Effective mass along ∇x from the ground state's density, in a body-centred tetragonal lattice with space group I4̄2d

In the infinite continuum, H = −∇² + (∇²√ρ)/√ρ has ground state √ρ, where

ρ = 1 − 0.35 C₁
C₁ = cos(2x + y) sin z − cos(2x − y) cos z − cos(x + 2y) cos z − cos(x − 2y) sin z

The coordinates are the phases of the reciprocal basis vectors, in which ∇² = ∂x² + ∂y² + 0.75∂z². For small k along ∇x the lowest band is φ|k|². Bound φ = m/m*, which is also a mean-field condensate's superfluid fraction at this density.

Bounds and percentage ranges are rounded outwards (lower limits down, upper ones up). Percentages come from the printed numbers.

For periodic u, the state √ρ exp(iκ(x + u)) has energy κ²J, where J = ⟨ρ|∇(x + u)|²⟩ is a mean over the cell. The best u is exact to order κ², so φ = min J. Subdividing the cell proves 0.12 ≤ ρ ≤ 1.88, so φ ≥ 0.12. By Cauchy–Schwarz, any conserved current also gives a lower bound. A uniform one gives φ ≥ 1/⟨1/ρ⟩ ≥ 0.83, and straight streamlines (Leggett) the mean of each line's harmonic mean, φ ≥ 0.84. At fixed x, ρ averages to 1, so no u(x) improves on φ ≤ 1.

Any u has a residual r = ∇·ρ∇(x + u), and correcting it would lower J by exactly ⟨r (−∇·ρ∇)⁻¹ r⟩. Replacing ρ there by its extremes puts the minimum between J − R/0.12 and J − R/1.88, where R = ⟨r (−∇²)⁻¹ r⟩. These 14 waves are needed, with −∇²f = tf:

wave | t | mean square
f₁ = sin(2x + y) sin z − sin(2x − y) cos z | 5.75 | 1/2
f₂ = sin(x + 2y) cos z + sin(x − 2y) sin z | 5.75 | 1/2
f₃ = cos x sin y sin 2z | 5 | 1/8
f₄ = sin 2x sin 2z | 7 | 1/4
f₅ = cos 3x sin y | 10 | 1/4
f₆ = cos x sin 3y | 10 | 1/4
f₇ = sin 3x cos y cos 2z | 13 | 1/8
f₈ = sin x cos 3y cos 2z | 13 | 1/8
f₉ = sin 4x sin 2z | 19 | 1/4
f₁₀ = sin 4x cos 2y | 20 | 1/4
f₁₁ = sin 2x cos 4y | 20 | 1/4
f₁₂ = cos 3x sin 3y sin 2z | 21 | 1/8
f₁₃ = cos 4x sin 2y cos 2z | 23 | 1/8
f₁₄ = cos 2x sin 4y cos 2z | 23 | 1/8

∇x·∇C₁ = −2 f₁ + f₂. So u = 0 has r = 0.7 f₁ − 0.35 f₂ and R = 0.7²×(1/2)/5.75 + 0.35²×(1/2)/5.75 ≈ 0.05326, giving 0.556 ≤ φ ≤ 0.972, which gains nothing from below. Next vary u in f₁ and f₂.

−∇·(C₁∇f₁) = (5/4) f₃ + (5/2) f₅ − (5/2) f₆ + (13/4) f₇ + (13/4) f₈ − (19/4) f₉ + 5 f₁₀ − (21/4) f₁₂ − (23/4) f₁₃
−∇·(C₁∇f₂) = (5/4) f₃ − (7/4) f₄ − (5/2) f₅ − (5/2) f₆ − (13/4) f₇ + (13/4) f₈ − 5 f₁₁ + (21/4) f₁₂ − (23/4) f₁₄

With coefficients c₁ and c₂, J = 1 − 0.7 c₁ + 0.35 c₂ + 2.875 c₁² + 2.875 c₂². Near its minimum, u = 0.12 f₁ − 0.06 f₂ has J ≈ 0.9468 and
r = 0.01 f₁ − 0.005 f₂ + 0.02625 f₃ + 0.03675 f₄ + 0.1575 f₅ − 0.0525 f₆ + 0.20475 f₇ + 0.06825 f₈ − 0.1995 f₉ + 0.21 f₁₀ + 0.105 f₁₁ − 0.33075 f₁₂ − 0.2415 f₁₃ + 0.12075 f₁₄.
Then R ≈ 0.00347 (its largest parts being 19% from f₁₂, 18% from f₅ and 16% from f₁₀), so 0.917 ≤ φ ≤ 0.945. The best u has the symmetry of ∇x·∇ρ, and all such waves up to a cutoff give:

symmetrized waves in u | J ≤ | φ ≥ | φ ≤ | width/(1 − φ) | time
10 with t ≤ 5.75 | 0.947 | 0.917 | 0.945 | 48% | 2 ms
25 with t ≤ 11.75 | 0.946 | 0.921 | 0.945 | 42% | 2 ms
57 with t ≤ 20 | 0.945 | 0.932 | 0.944 | 21% | 2 ms
130 with t ≤ 35.75 | 0.9425 | 0.9408 | 0.9424 | 2.8% | 3 ms
294 with t ≤ 61.75 | 0.94222 | 0.94194 | 0.94220 | 0.45% | 10 ms
442 with t ≤ 81.75 | 0.94218 | 0.94207 | 0.94218 | 0.19% | 27 ms

So 1.06136 ≤ m*/m ≤ 1.06150. The table's percentages take 1 − φ as 0.05782. Second order in ρ − 1 gives 1 − 0.05326, which is provably too high, by 7.8% to 8.1% of 1 − φ. Along ∇z, φ lies in [0.9828, 0.9829], so that direction is lighter.

Changing the modulation gives:

ρ | second order | certified φ
1 − 0.175 C₁ | 0.9867 | [0.9864, 0.9865]